Three-index conditions on a few orbitals: doublet HfH, (5e, 7o)

The bond length is set to 1.83 Å. H is the Coulomb Hamiltonian of 5 electrons in the 7 natural orbitals of a ²A₁ CASSCF/def2-TZVP (core potential on Hf) solution, with 4 inner orbitals (2 a₁, 1 b₁, 1 b₂) kept full. This finite model is defined by its integrals in double precision, and its lower bounds say nothing about the continuum.

Orbitals (C2v labels; main atomic weights; outer means beyond the valence shells):
1 (a₁): σ; H 1s 69%, Hf 5d 21%
2 (a₁): σ on Hf; Hf 6s 80%, Hf 5d 15%
3 (a₁): Hf 5dδ
4 (b₁), 5 (b₂): outer Hf pπ
6 (a₁): σ*; Hf 5d 36%, H 1s 27%, non-valence 25%
7 (a₂): Hf 5dδ

The determinant Φ with occupations |2210000⟩ and unpaired spins up lies at −47.9301 hartree. E is H's lowest doublet eigenvalue, in millihartree (mEh) from there, and −E will be called the correlation energy. On which orbitals must T1 and T2′ be imposed to mend the DQG lower bound?

Energy bounds are rounded outwards (lower ones down, upper ones up). The gaps and percentages that follow come from the printed numbers.

⟨H⟩ is linear in the one- and two-electron density matrices (the moments), so its minimum under conditions that every state obeys is a lower bound, here certified in interval arithmetic. The minimizing moments are called the optimum. With annihilators a, occupations n = a†a and their total N, ⟨B†B⟩ ≥ 0 for any linear combination B of monomials aa (D), a†a† (Q) or a†a (G). For aaa (T1) or a†aa (T2), the three-electron terms cancel in ⟨B†B + BB†⟩ ≥ 0. T2′ is ⟨B†B + CC†⟩ ≥ 0, where C is of type a†aa and B adds single annihilators to it. With S_z = S = 1/2, the sum rules are ⟨X(N↑ − 3)⟩ = ⟨X(N↓ − 2)⟩ = ⟨XS₊⟩ = 0 for X = 1 or a†a.

Full CI (130 ²A₁ functions) gives a state Ψ with the leading weights |2210000⟩ 0.888, |2010200⟩ 0.028, |2012000⟩ 0.028, |2100200⟩ 0.015, |2102000⟩ 0.015, |0210020⟩ 0.011 and occupations 1.974, 1.831, 0.966, 0.091, 0.091, 0.027, 0.021. Ψ proves E ≤ −49.6623 and is numerically exact, so a lower bound's gap to that is its own slack. DQG gives E ≥ −51.613 in 0.3 s, a gap of 1.9507 mEh, or 3.9% of the correlation energy.

Restricted to k orbitals, T1 and T2′ are matrices with one row for each operator, or C(2k,3) + 2k C(2k,2) + 2k rows. The DQG optimum, with (uncertified) occupations 1.969, 1.824, 0.951, 0.096, 0.096, 0.029, 0.034, violates them by over 10⁻⁵ on 15 of the 21 pairs, 35 of the 35 triples and 35 of the 35 quadruples of orbitals. An eigenvalue is the least value of a condition's mean square over B with coefficients of norm 1. Each line below adds the conditions on one of the most violated sets to DQG, or on all sets of a size at once, as separate matrices.
orbitals | rows | lowest eigenvalue | E ≥ | DQG gap closed
{1,2} | 32 | −0.0060 | −51.445 | 8.6%
{3,7} | 32 | −0.0046 | −51.581 | 1.6%
{1,2,6} | 116 | −0.0071 | −50.977 | 33%
{2,3,6} | 116 | −0.0066 | −51.433 | 9.2%
{1,2,7} | 116 | −0.0060 | −51.420 | 9.9%
{2,3,4,7} | 288 | −0.010 | −51.289 | 17%
{2,3,5,7} | 288 | −0.010 | −51.289 | 17%
{1,2,3,6} | 288 | −0.010 | −50.494 | 57%
{1,2,3,4} | 288 | −0.0090 | −51.261 | 18%
all pairs | 672 | – | −51.248 | 19%
all triples | 4060 | – | −50.618 | 51%

Now grow the best of those quadruples, 1 [σ], 2 [σ on Hf], 3 [Hf 5dδ] and 6 [σ*], by adding each time the orbital that exposes the lowest eigenvalue. The DQG optimum violates T1 on the set. For B = a₆↑a₃↑a₁↓ (braces are anticommutators), {B†, B} = n₁↓n₃↑n₆↑ + (1−n₁↓)(1−n₃↑)(1−n₆↑) = 1 − n₁↓ − n₃↑ − n₆↑ + n₁↓n₃↑ + n₁↓n₆↑ + n₃↑n₆↑ has the mean 0.0008 in Ψ, but −0.0011 in that optimum.
The DQG optimum violates T2′ on the set. For B = a†₂↑a₆↓a₁↓, {B†, B} = n₁↓(1−n₂↑)n₆↓ + (1−n₁↓)n₂↑(1−n₆↓) = n₂↑ − n₁↓n₂↑ + n₁↓n₆↓ − n₂↑n₆↓ has the rounded mean 0.000 in Ψ, but −0.006 in that optimum. With 288 rows on {1,2,3,6} (0.6 s), E ≥ −50.494: 57% of the DQG gap is closed.

Adding orbital 4, 5 or 7 would expose an eigenvalue of −0.0064, −0.0064 or −0.0063, so 5 [outer Hf pπ] is next. The previous optimum violates T1 on the enlarged set. For B = a₆↑a₅↓a₁↑, {B†, B} = n₁↑n₅↓n₆↑ + (1−n₁↑)(1−n₅↓)(1−n₆↑) = 1 − n₁↑ − n₅↓ − n₆↑ + n₁↑n₅↓ + n₁↑n₆↑ + n₅↓n₆↑ has the mean 0.0001 in Ψ, but −0.0008 in that optimum.
The previous optimum violates T2′ on the enlarged set. For B = a†₅↓a₅↑a₃↑, {B†, B} = n₃↑n₅↑(1−n₅↓) + (1−n₃↑)(1−n₅↑)n₅↓ = n₅↓ + n₃↑n₅↑ − n₃↑n₅↓ − n₅↑n₅↓ has the mean 0.0004 in Ψ, but −0.0017 in that optimum. With 580 rows on {1,2,3,5,6} (0.9 s), E ≥ −50.336: 65% of the DQG gap is closed.

Adding orbital 4 or 7 would expose an eigenvalue of −0.0060 or −0.0052, so 4 [outer Hf pπ] is next. The previous optimum violates T1 on the enlarged set. For B = a₆↑a₄↓a₁↑, {B†, B} = n₁↑n₄↓n₆↑ + (1−n₁↑)(1−n₄↓)(1−n₆↑) = 1 − n₁↑ − n₄↓ − n₆↑ + n₁↑n₄↓ + n₁↑n₆↑ + n₄↓n₆↑ has the mean 0.0001 in Ψ, but −0.0009 in that optimum.
The previous optimum violates T2′ on the enlarged set. For B = a†₄↓a₄↑a₃↑, {B†, B} = n₃↑n₄↑(1−n₄↓) + (1−n₃↑)(1−n₄↑)n₄↓ = n₄↓ + n₃↑n₄↑ − n₃↑n₄↓ − n₄↑n₄↓ has the mean 0.0004 in Ψ, but −0.0013 in that optimum. With 1,024 rows on {1,2,3,4,5,6} (1.5 s), E ≥ −50.008: 82% of the DQG gap is closed.

Orbital 7 [Hf 5dδ] comes last. With 1,652 rows on {1,2,3,4,5,6,7} (4.4 s), E ≥ −49.6815: 99.0% of the DQG gap is closed, and 0.0192 mEh (0.039% of the correlation energy) is left.

Leaving one orbital out loses part of the full gain, from DQG to T1 and T2′ on all orbitals:
orbital | occupation in Ψ | E ≥ | share of the full gain lost
1 [σ] | 1.974 | −50.420 | 38%
2 [σ on Hf] | 1.831 | −50.673 | 51%
3 [Hf 5dδ] | 0.966 | −49.991 | 16%
4 [outer Hf pπ] | 0.091 | −50.040 | 19%
5 [outer Hf pπ] | 0.091 | −50.040 | 19%
6 [σ*] | 0.027 | −50.177 | 26%
7 [Hf 5dδ] | 0.021 | −50.008 | 17%

So 4 of the 7 orbitals, with 17% of the rows, bring 58% of what all 7 gain.